Two electrons in an oblate quantum dot

Two electrons in a trap with frequencies 1, 1 and 1.5 have the relative Hamiltonian H = p² + ¼[x² + y² + 2.25z²] + λ/r on ℝ³, in oscillator units, with λ = 20. E₁ ≤ E₂ ≤ … are its singlet levels that are even in z, with angular momentum 0 about that axis.

Bounds, including ρ, are rounded outwards (lower ones down, upper ones up). Gaps come from the printed numbers.

At λ = 0, the levels 1.5(i + ½) + (j + 1), with i even and j = 0, 2, …, begin with 1.75 at (0, 0), 3.75 at (0, 2), 4.75 at (2, 0), 5.75 at (0, 4), 6.75 at (2, 2), 7.75 at (0, 6), 7.75 at (4, 0), 8.75 at (2, 4), 9.75 at (0, 8), 9.75 at (4, 2), 10.75 at (2, 6), 10.75 at (6, 0), 11.75 at (0, 10), 11.75 at (4, 4) and 12.75 at (2, 8). The tangent 20/r ≥ 30/3.46 − 10r²/3.46³ takes 0.9656766 off each squared trap frequency, leaving modes 1.13328 and 0.18527. So E₁ ≥ 9.422 from 8.67052 + 0.5 × 1.13328 + 1 × 0.18527 and E₂ ≥ 9.792 from 8.67052 + 0.5 × 1.13328 + 3 × 0.18527.

Trial functions are rᵏ Y(l, m = 0) exp(−0.3r²), with θ the angle from the z axis and |l| ≤ k ≤ D. H sends rᵏ to [l(l + 1) − k(k + 1)]rᵏ⁻² + λrᵏ⁻¹ + (1.2k + 1.8)rᵏ + (−0.11 + 0.3125 cos²θ)rᵏ⁺², and between l = 0, 2 and 4, cos²θ has diagonal 1/3, 11/21, 39/77 and couplings √(4/45) and √(16/245).

Levels rise with λ, and if Eₙ₊₁ ≥ ρ, a state with mean η < ρ and variance σ² proves Eₙ ≥ η − σ²/(ρ − η). So start from E₁₅ ≥ 12.75, and raise λ while the Ritz value of E₁₄ (D = 28) stays under that.
λ | Ritz values just below η | η − σ²/(ρ − η) | from here on
2 | 10.61, 11.40, 11.59, 12.37 | 12.5499 − (1.4×10⁻¹²)/(12.75 − 12.5499) | E₁₄ ≥ 12.549
2 | 10.44, 10.61, 11.40, 11.59 | 12.3674 − (3.1×10⁻¹³)/(12.549 − 12.3674) | E₁₃ ≥ 12.367
3.5 | 10.05, 10.95, 11.21, 11.89 | 12.19301 − (1.46×10⁻¹⁴)/(12.367 − 12.19301) | E₁₂ ≥ 12.193
4 | 9.60, 10.23, 11.11, 11.40 | 12.0545 − (9.5×10⁻¹⁴)/(12.193 − 12.0545) | E₁₁ ≥ 12.054
5.5 | 9.94, 10.18, 10.78, 11.61 | 11.9490 − (1.3×10⁻¹³)/(12.054 − 11.9490) | E₁₀ ≥ 11.948
6 | 9.16, 10.13, 10.36, 10.96 | 11.7679 − (1.0×10⁻¹⁴)/(11.948 − 11.7679) | E₉ ≥ 11.767
8 | 9.23, 9.89, 10.87, 11.05 | 11.6738 − (2.5×10⁻¹⁵)/(11.767 − 11.6738) | E₈ ≥ 11.673
9.5 | 8.96, 9.77, 10.43, 11.40 | 11.5406 − (2.6×10⁻¹⁵)/(11.673 − 11.5406) | E₇ ≥ 11.54
9.5 | 8.20, 8.96, 9.77, 10.43 | 11.4019 − (4.0×10⁻¹⁵)/(11.54 − 11.4019) | E₆ ≥ 11.401
12 | 7.62, 9.13, 9.84, 10.63 | 11.2787 − (4.1×10⁻¹⁶)/(11.401 − 11.2787) | E₅ ≥ 11.278
13.5 | 8.13, 9.65, 10.35 | 11.1256 − (2.9×10⁻¹⁶)/(11.278 − 11.1256) | E₄ ≥ 11.125
15.5 | 8.79, 10.33 | 11.00102 − (1.44×10⁻¹⁷)/(11.125 − 11.00102) | E₃ ≥ 11.001
17.5 | 9.42 | 10.9735 − (3.4×10⁻¹⁷)/(11.001 − 10.9735) | E₂ ≥ 10.973

At λ = 20, take ρ = 10.973. The same inequality, Temple's, now bounds E₁ from the unrounded η and σ². E₁'s gap is relative to its Coulomb shift 8.42.
D | functions | E₁ | σ² for E₁ | gap | time
4 | 9 | [7.75, 10.32] | 1.7 | 31% | 7 ms
6 | 16 | [9.99, 10.19] | 0.15 | 2.4% | 8 ms
8 | 25 | [10.1603, 10.1691] | 0.0070 | 0.10% | 10 ms
12 | 49 | [10.1685232, 10.1685327] | 7.5×10⁻⁶ | 0.00011% | 20 ms
16 | 81 | [10.168532048, 10.168532056] | 5.7×10⁻⁹ | 9.5×10⁻⁸% | 50 ms
Neither 3.75 nor 9.792 could have served as Temple's ρ for E₁. E₁'s trial state has weights 0.6639, 0.2933, 0.0397, 0.0029, 0.0001 in l = 0, 2, 4, 6, 8, and under 0.0001 in each other l.